Classical Heisenberg spins on the rectangular lattice, with J₁, J₂, J₅ and J₆

The infinite rectangular lattice consists of the integer points (x, y), with metric R² = x² + 2y². Each site has a classical unit vector S in three dimensions, and H = Σ J Sᵢ·Sⱼ, counting each pair once, with couplings labelled by symmetry class.

class | R² | example | pairs per site
1 | 1 | (0,0) to (1,0) | 1
2 | 2 | (0,0) to (0,1) | 1
5 | 6 | (0,0) to (2,1) | 2
6 | 8 | (0,0) to (0,2) | 1

Bound the ground-state energy per site, E₀, for (J₁, J₂, J₅, J₆) = (5, 4, 1, 1), (−3, 3, 3, 1), (4, −2, 4, 1) and (3, 2, −1, 1).

Decimal bounds are rounded outwards (lower ones down, upper ones up). Gaps come from the printed bounds.

The Luttinger–Tisza method relaxes |S| = 1 on every site to ⟨|S|²⟩ = 1 on average. The energy is then a quadratic form in Fourier modes, so E₀ ≥ min λ(k), where λ is Λ = ½ Σ J e^(ik·r), summed over the separations r. Here k·r = ux + vy.
Λ = J₁ cos u + J₂ cos v + 2J₅ cos 2u cos v + J₆ cos 2v

Symmetric points of the zone give:
k₁ = (0°, 0°): J₁ + J₂ + 2J₅ + J₆
k₂ = (180°, 0°): J₂ + 2J₅ + J₆ − J₁
k₃ = (0°, 180°): J₁ − J₂ − 2J₅ + J₆
k₄ = (180°, 180°): J₆ − J₁ − J₂ − 2J₅

For (5, 4, 1, 1), in terms of each class's mean C = ⟨Sᵢ·Sⱼ⟩, the energy per site is E = 5C₁ + 4C₂ + 2C₅ + C₆ ≥ −12. A squared sum of the spins a, b, c, … of a cluster is never negative, and averaging it over the cluster's symmetry images constrains these means. Brackets give the classes of its pairs. Elaborate squares can do better than simple ones, but are listed only where they match the best bound from λ.
On the straight row a (0,0), b (0,1), c (0,2) [ab, bc in class 2; ac in 6], ⟨|a + 2b + c|²⟩ = 6 + 8C₂ + 2C₆, so L₁ = 3 + 4C₂ + C₆ ≥ 0. So E + 10 = L₁ + 5(1 + C₁) + 2(1 + C₅) ≥ 0.
In floating point, λ = 12, 2, 0, −10 at the symmetric points. The least found is −10, at k₄.
Collinear spins at azimuth k·r on the site at r, with k = (180°, 180°), all at polar angle 90° (as whenever none is given), have C = (−1, −1, −1, 1) and E = −10. So E₀ = −10. Relative to the size of the upper bound, the gaps were 20% (bonds) and 0 (squares). The lower bound used only ⟨|S|²⟩ = 1, so it holds for every mode. The uniform mode has eigenvalue 12, so at magnetization M, E ≥ −10 + 22M², and a field h ≥ 44, which adds −hM, saturates the spins.

For (−3, 3, 3, 1), E = −3C₁ + 3C₂ + 6C₅ + C₆ ≥ −13.
On the triangle a (0,0), b (2,1), c (0,2) [ab, bc in 5; ac in 6], ⟨|a + 2b + c|²⟩ = 6 + 8C₅ + 2C₆, so L₂ = 3 + 4C₅ + C₆ ≥ 0. So E + 11 = (3/4)L₁ + (1/4)L₂ + 3(1 − C₁) + 5(1 + C₅) ≥ 0.
Here λ = 7, 13, −11, −5 at the symmetric points. The least found is −11, at k₃.
Collinear spins with k = (0°, 180°) have C = (1, −1, −1, 1) and E = −11. So E₀ = −11. The gaps were 18% (bonds) and 0 (squares).

For (4, −2, 4, 1), E = 4C₁ − 2C₂ + 8C₅ + C₆ ≥ −15. Better, E + 13 = L₂ + 4(1 + C₁) + 2(1 − C₂) + 4(1 + C₅) ≥ 0.
Here λ = 11, 3, −1, −9 at the symmetric points. A numerical search suggests the line k = (q, 0). Along it, with t = cos q, λ = 16t² + 4t − 9, which is least at t = −1/8, where it is −37/4. The least found is −37/4, at k = (97.2°, 0°). A grid of N steps along each reciprocal period misses at most B(2π/N)²/8, where B sums bounds on Λ's second derivatives in those phases. With B = 50, the grids N = 8, 64, 8192 (refined only where needed, in interval arithmetic) have the least λ = −9, −9.2384, −9.2500, and so prove E₀ ≥ −12.9, −9.299, −9.2501.
Coplanar spins with k = (97.2°, 0°) have C = (−0.12533, 1, −0.96858, 1) and E ≤ −9.2499. So −9.2501 ≤ E₀ ≤ −9.2499. The gaps were 62% (bonds), 41% (squares) and 0.0022% (Luttinger–Tisza, all from the grid and rounding).

For (3, 2, −1, 1), E = 3C₁ + 2C₂ − 2C₅ + C₆ ≥ −8.
On a (0,−1), b (1,0), c (2,0), d (0,1) [bc in 1; ab, bd in a further class 3, with R² = 3; ac, cd in 5; ad in 6], ⟨|b + c − a − d|²⟩ = 4 + 2C₁ − 4C₅ + 2C₆ − 4C₃, so 2 + C₁ − 2C₅ + C₆ − 2C₃ ≥ 0. On a (0,−1), b (−1,0), c (0,0), d (1,0), e (0,1) [bc, cd in 1; ac, ce in 2; ab, ad, be, de in 3; bd in a further class 4, with R² = 4; ae in 6], ⟨|a + b + 2c + d + e|²⟩ = 8 + 8C₁ + 8C₂ + 2C₆ + 8C₃ + 2C₄, so 4 + 4C₁ + 4C₂ + C₆ + 4C₃ + C₄ ≥ 0. On a (0,0), b (1,0), c (−1,1), d (0,1), e (0,2), f (1,2) [ab, cd, ef in 1; ad, de in 2; ac, bd, ce, df in 3; bc, cf in 5; ae, bf in 6; af, be in a further class 7, with R² = 9], ⟨|a − 2b + 3c + 3d + e − 2f|²⟩ = 28 + 10C₁ + 12C₂ − 24C₅ + 10C₆ − 12C₃ − 8C₇, so 14 + 5C₁ + 6C₂ − 12C₅ + 5C₆ − 6C₃ − 4C₇ ≥ 0. On a (0,0), b (1,0), c (0,1), d (2,1), e (0,2), f (1,2) [ab, ef in 1; ac, ce in 2; bc, bd, cf, df in 3; cd in 4; ad, de in 5; ae, bf in 6; af, be in 7], ⟨|3a + b + 2c − 2d + 3e + f|²⟩ = 28 + 12C₁ + 24C₂ − 24C₅ + 20C₆ − 8C₄ + 12C₇, so 7 + 3C₁ + 6C₂ − 6C₅ + 5C₆ − 2C₄ + 3C₇ ≥ 0. Adding these four with weights 7, 8, 3 and 4 cancels C₃, C₄ and C₇ and leaves 116 + 66C₁ + 74C₂ − 74C₅ + 50C₆ ≥ 0, or L₃ = 58 + 33C₁ + 37C₂ − 37C₅ + 25C₆ ≥ 0.
On a (0,−1), b (0,0), c (1,0), d (2,0), e (0,1) [bc, cd in 1; ab, be in 2; ac, ce in 3; bd in 4; ad, de in 5; ae in 6], ⟨|b + 4c + 3d − a − e|²⟩ = 28 + 32C₁ − 4C₂ − 12C₅ + 2C₆ − 16C₃ + 6C₄, so 14 + 16C₁ − 2C₂ − 6C₅ + C₆ − 8C₃ + 3C₄ ≥ 0. On a (0,0), b (1,0), c (2,0), d (0,1), e (1,1), f (2,1) [ab, bc, de, ef in 1; ad, be, cf in 2; ae, bd, bf, ce in 3; ac, df in 4; af, cd in 5], ⟨|a + 2b + c + d + 2e + f|²⟩ = 12 + 16C₁ + 12C₂ + 4C₅ + 16C₃ + 4C₄, so 3 + 4C₁ + 3C₂ + C₅ + 4C₃ + C₄ ≥ 0. On a (0,0), b (2,0), c (0,1), d (2,1), e (0,2), f (2,2) [ac, bd, ce, df in 2; ab, cd, ef in 4; ad, bc, cf, de in 5; ae, bf in 6; af, be in a further class 9, with R² = 12], ⟨|a − b − c + d − 2e + 2f|²⟩ = 12 + 4C₂ − 4C₅ − 8C₆ − 12C₄ + 8C₉, so 3 + C₂ − C₅ − 2C₆ − 3C₄ + 2C₉ ≥ 0. On a (0,0), b (2,0), c (0,1), d (2,1), e (0,2), f (2,2) [ac, bd, ce, df in 2; ab, cd, ef in 4; ad, bc, cf, de in 5; ae, bf in 6; af, be in 9], ⟨|a − b + 2c − 2d + e − f|²⟩ = 12 + 16C₂ − 16C₅ + 4C₆ − 12C₄ − 4C₉, so 3 + 4C₂ − 4C₅ + C₆ − 3C₄ − C₉ ≥ 0. Adding these four with weights 9, 18, 5 and 10 cancels C₃, C₄ and C₉ and leaves 225 + 216C₁ + 81C₂ − 81C₅ + 9C₆ ≥ 0, or L₄ = 25 + 24C₁ + 9C₂ − 9C₅ + C₆ ≥ 0. So E + 4 = (7/188)L₃ + (13/188)L₄ + (21/188)(1 + C₁) ≥ 0.
Here λ = 4, −2, 4, −2 at the symmetric points. A numerical search suggests the line k = (2q, q). Along it, with t = cos q, λ = −16t⁵ + 16t³ + 8t² − 4, which is least at t = 0. The least found is −4, at k = (180°, 90°).
Coplanar spins with k = (180°, 90°) have C = (−1, 0, 0, −1) and E = −4. So E₀ = −4. The gaps were 100% (bonds) and 0 (squares).